Two-mode Rabi model with a cross-Kerr term: fifth level of a sector

A doublet (σz = ±1, σ₊ = σ₋† = |↑⟩⟨↓|) couples to untruncated oscillators a and b. In units of a's quantum,
H = a†a + 1.25b†b + σz + 0.1a†a b†b + 0.4(ab + a†b†)(σ₊ + σ₋).
Enclose the fifth-lowest eigenvalue E among the states that H connects to |0,0,↑⟩ (no quanta in a, none in b).

Bounds are rounded outwards (lower ones down, upper ones up). Gaps come from the printed numbers.

abσ₋ annihilates |0,0,↑⟩, and a†b†σ₋ and a†b†σ₊ alternately generate |0,0,↑⟩, |1,1,↓⟩, |2,2,↑⟩, |3,3,↓⟩, |4,4,↑⟩, …. In this chain d(n) = ⟨n|H|n⟩ and β(n) = ⟨n−1|H|n⟩², counting sites from 0.
|2j,2j,↑⟩: d(2j) = 2j + 1.25(2j) + 1 + 0.1(2j)² = 0.4j² + 4.5j + 1, β(2j) = 0.16(2j)².
|2j+1,2j+1,↓⟩: d(2j+1) = (2j+1) + 1.25(2j+1) − 1 + 0.1(2j+1)² = 0.4j² + 4.9j + 1.35, β(2j+1) = 0.16(2j+1)².
Thus d = 1, 1.35, 5.9, 6.65, 11.6, 12.75, 18.1, 19.65, … and β = 0, 0.16, 0.64, 1.44, 2.56, 4, 5.76, 7.84, ….

For any weight q > 0, a link can lower the energy by at most qψ(n)² + (β/q)ψ(n−1)², by a completed square. So H ≥ diag R, with R(n) = d(n) − q(n) − β(n+1)/q(n+1) and q(0) = 0. For the tail, q(2j) = 2j and q(2j+1) = 2j+1 give
R(2j) = 0.4j² + 4.5j + 1 − 2j − 0.16(2j+1) = 0.4j² + 2.18j + 0.84,
R(2j+1) = 0.4j² + 4.9j + 1.35 − (2j+1) − 0.16(2j+2) = 0.4j² + 2.58j + 0.03.
Beyond site 9, R(n) ≥ R(10) = 21.74 ≥ x = 10.156, so there the pivots of H − x, eliminated inwards by p(n) = d(n) − x − β(n+1)/p(n+1), are at least q(n). From q(10) = 10, rounding down:
p(9): 17.194 − 16/10 → 15.594
p(8): 15.244 − 12.96/15.594 → 14.412
p(7): 9.494 − 10.24/14.412 → 8.783
p(6): 7.944 − 7.84/8.783 → 7.051
p(5): 2.594 − 5.76/7.051 → 1.777
p(4): 1.444 − 4/1.777 → −0.807
p(3): −3.506 + 2.56/0.807 → −0.334
p(2): −4.256 + 1.44/0.334 → 0.055
p(1): −8.806 − 0.64/0.055 → −20.443
p(0): −9.156 + 0.16/20.443 → −9.149
With four negative pivots, Sylvester's law of inertia allows at most four levels below x, so E ≥ 10.156.

Cutting the chain after site 9 can only raise each level (Ritz). At x = 10.158, rounding up:
p(9): 17.192 → 17.192
p(8): 15.242 − 12.96/17.192 → 14.489
p(7): 9.492 − 10.24/14.489 → 8.786
p(6): 7.942 − 7.84/8.786 → 7.05
p(5): 2.592 − 5.76/7.05 → 1.775
p(4): 1.442 − 4/1.775 → −0.811
p(3): −3.508 + 2.56/0.811 → −0.351
p(2): −4.258 + 1.44/0.351 → −0.155
p(1): −8.808 + 0.64/0.155 → −4.678
p(0): −9.158 + 0.16/4.678 → −9.123
Five are negative, so E < 10.158.

Likewise, with more digits and enough sites to converge, for levels 1 to 6:
level | uncoupled | lower | upper
1 | 1 | 0.6954 | 0.6955
2 | 1.35 | 1.5084 | 1.5085
3 | 5.9 | 4.9527 | 4.9528
4 | 6.65 | 7.1774 | 7.1775
5 | 11.6 | 10.1570 | 10.1571
6 | 12.75 | 13.5078 | 13.5079
Levels 1 and 2 stay at least 0.812 apart.

Levels 4 to 6 have the mean spacing D ≈ 3.17. Each row is a separate certificate, whose pivots keep more digits than the worked ones.
last site kept | lower (pivots) | upper (chain cut there) | gap/D | time
4 | 6.79 (tail) | 12.10 | 1.7 | 4 ms
5 | 10.08 | 10.53 | 0.14 | 6 ms
6 | 10.144 | 10.201 | 0.018 | 4 ms
8 | 10.15688 | 10.15728 | 1.3e-4 | 5 ms
9 | 10.157060 | 10.157082 | 6.9e-6 | 4 ms
11 | 10.157072765 | 10.157072790 | 7.9e-9 | 4 ms
(tail): set by the least R further out.

The uncertified eigenvector's largest weights are 46.8% on |5,5,↓⟩, 36.9% on |4,4,↑⟩ and 9.4% on |3,3,↓⟩, with ⟨a†a⟩ ≈ 4.48, ⟨b†b⟩ ≈ 4.48 and ⟨σz⟩ ≈ −0.137.